How much charge puts KF²⁷⁺'s 4fφ level at −200/9?

An electron in ℝ³ has H = −½Δ − λ(19/r_A + 9/r_B) in atomic units, with A and B fixed 0.6 apart. 4fφ is the lowest level with axial angular momentum 3. We enclose the coupling λ at which its energy is −200/9.

Bounds are rounded outwards (lower ones down, upper ones up), and the denominator ⟨P·WP⟩ is rounded down. Gaps come from the printed bounds.

Put ξ = (r_A+r_B)/0.6, η = (r_B−r_A)/0.6 and ψ = (x+iy)³e^(−2ξ)P(ξ,η), with AB along z. Times 2r_Ar_B, the equation becomes LP = λWP, with W = 16.8ξ + 6η ≥ 10.8 and
LP = −(ξ²−1)(P_ξξ − 4P_ξ) − 8ξ(P_ξ − 2P) − (1−η²)(P_ηη − 4P) + 8ηP_η.
L is symmetric for the weight [(ξ²−1)(1−η²)]³e^(−4ξ), under which ξ and η are independent, with ⟨ξ⟩ = 2141/940, ⟨ξ²⟩ = 2611/470, ⟨ξ³⟩ = 27311/1880, ⟨ξ⁴⟩ = 153161/3760, ⟨η²⟩ = 1/9, ⟨η⁴⟩ = 1/33, ⟨η⁶⟩ = 5/429 and ⟨η⁸⟩ = 7/1287.

λ is the lowest eigenvalue of this problem, and Temple's bound needs a floor ρ under the second. The values of 1/λ are the eigenvalues of the attraction relative to −½Δ + 200/9. For one charge Z they are (3/20)Z times 1/4 (once), 1/5, 1/6, …, from hydrogen's levels at m = 3. By Weyl's inequality, the sum's second is at most A's second plus B's first. So 1/λ₂ ≤ (57/20)(1/5) + (27/20)(1/4), and ρ = 400/363 will do. Adding the two top ones already gives λ ≥ 20/21.

L acts as
L(1) = 4 + 16ξ − 4η²,
L(η) = 12η + 16ξη − 4η³,
L(η²) = −2 + 22η² + 16ξη² − 4η⁴,
L(ξ) = −4 − 4ξ + 20ξ² − 4ξη²,
so P = 8 + ξ + 7η + 4η² has LP = 20 + 124ξ + 84η + 20ξ² + 112ξη + 56η² + 60ξη² − 28η³ − 16η⁴ and WP = 134.4ξ + 48η + 16.8ξ² + 123.6ξη + 42η² + 67.2ξη² + 24η³.
Then ⟨P·LP⟩/⟨P·WP⟩ ≈ 5014.93/4874.31, the mean, is between 1.0288 and 1.0289, so λ ≤ 1.0289. The residual f = LP − 1.03WP is
20 − 14.432ξ + 34.56η + 2.696ξ² − 15.308ξη + 12.74η² − 9.216ξη² − 52.72η³ − 16η⁴.
Averaged over η, f² is about 493.47 − 717.44ξ + 379.31ξ² − 83.339ξ³ + 7.2684ξ⁴, and its exact coefficients give ⟨f²⟩ ≤ 52.0. The variance is at most ⟨f²/W⟩/⟨P·WP⟩, and W ≥ 10.8 puts that under 52.0/(10.8×4874.31) ≤ 0.000988. Temple's bound, mean − variance/(ρ − mean), is λ ≥ 1.0288 − 0.000988/(400/363 − 1.0289) ≥ 1.015.

Goerisch's device recovers what W ≥ 10.8 wastes: for any polynomial w, ⟨f²/W⟩ ≤ 2⟨fw⟩ − ⟨Ww²⟩ + ⟨(f−Ww)²⟩/10.8. From 4.82 at w = 0, the best w of degrees (0,1) in ξ and η gives 2.50 (λ ≥ 1.0217), (1,2) gives 1.99 (λ ≥ 1.0232), (1,4) gives 1.42 (λ ≥ 1.0248), (2,6) gives 1.22 (λ ≥ 1.0253) and (4,8) gives 1.19 (λ ≥ 1.0254).

At w = 0, dropping any term but the 8 from 8 + ξ + 7η + 4η² leaves [0.84, 1.05] without 7η, [0.986, 1.031] without 4η² and [1.004, 1.030] without ξ.

Lehmann's method maximizes Temple's bound over all P of given degrees in ξ and η, still with ρ = 400/363. The small w has the same degrees as P, and the large w, which the gap refers to, one more in ξ and two more in η. Each row raises whichever degree turns out to help more.
degrees | λ ≥ (small w) | λ ≥ (large w) | λ ≤ | gap/λ | time
(0,0) | 0.815 | 0.970 | 1.046 | 7.4% | 2 ms
(0,1) | 0.976 | 1.011 | 1.032 | 2.0% | 3 ms
(0,2) | 1.0073 | 1.0213 | 1.0293 | 0.78% | 4 ms
(1,2) | 1.0242 | 1.0265 | 1.0280 | 0.15% | 10 ms
(1,3) | 1.02698 | 1.02751 | 1.02787 | 0.035% | 20 ms
(2,3) | 1.027562 | 1.027741 | 1.027837 | 0.0093% | 40 ms
(2,4) | 1.027764 | 1.027804 | 1.027832 | 0.0027% | 90 ms
(3,4) | 1.0278153 | 1.0278247 | 1.0278304 | 0.00055% | 0.2 s
(4,4) | 1.0278212 | 1.0278272 | 1.0278303 | 0.00030% | 0.2 s

By scaling, charges 19 and 9 at the distance 0.6λ have the energy (−200/9)/λ². By the virial theorem, distance times energy falls as they part, so KF²⁷⁺ at 0.6 has 4fφ above (−200/9)/1.027827 ≥ −21.63.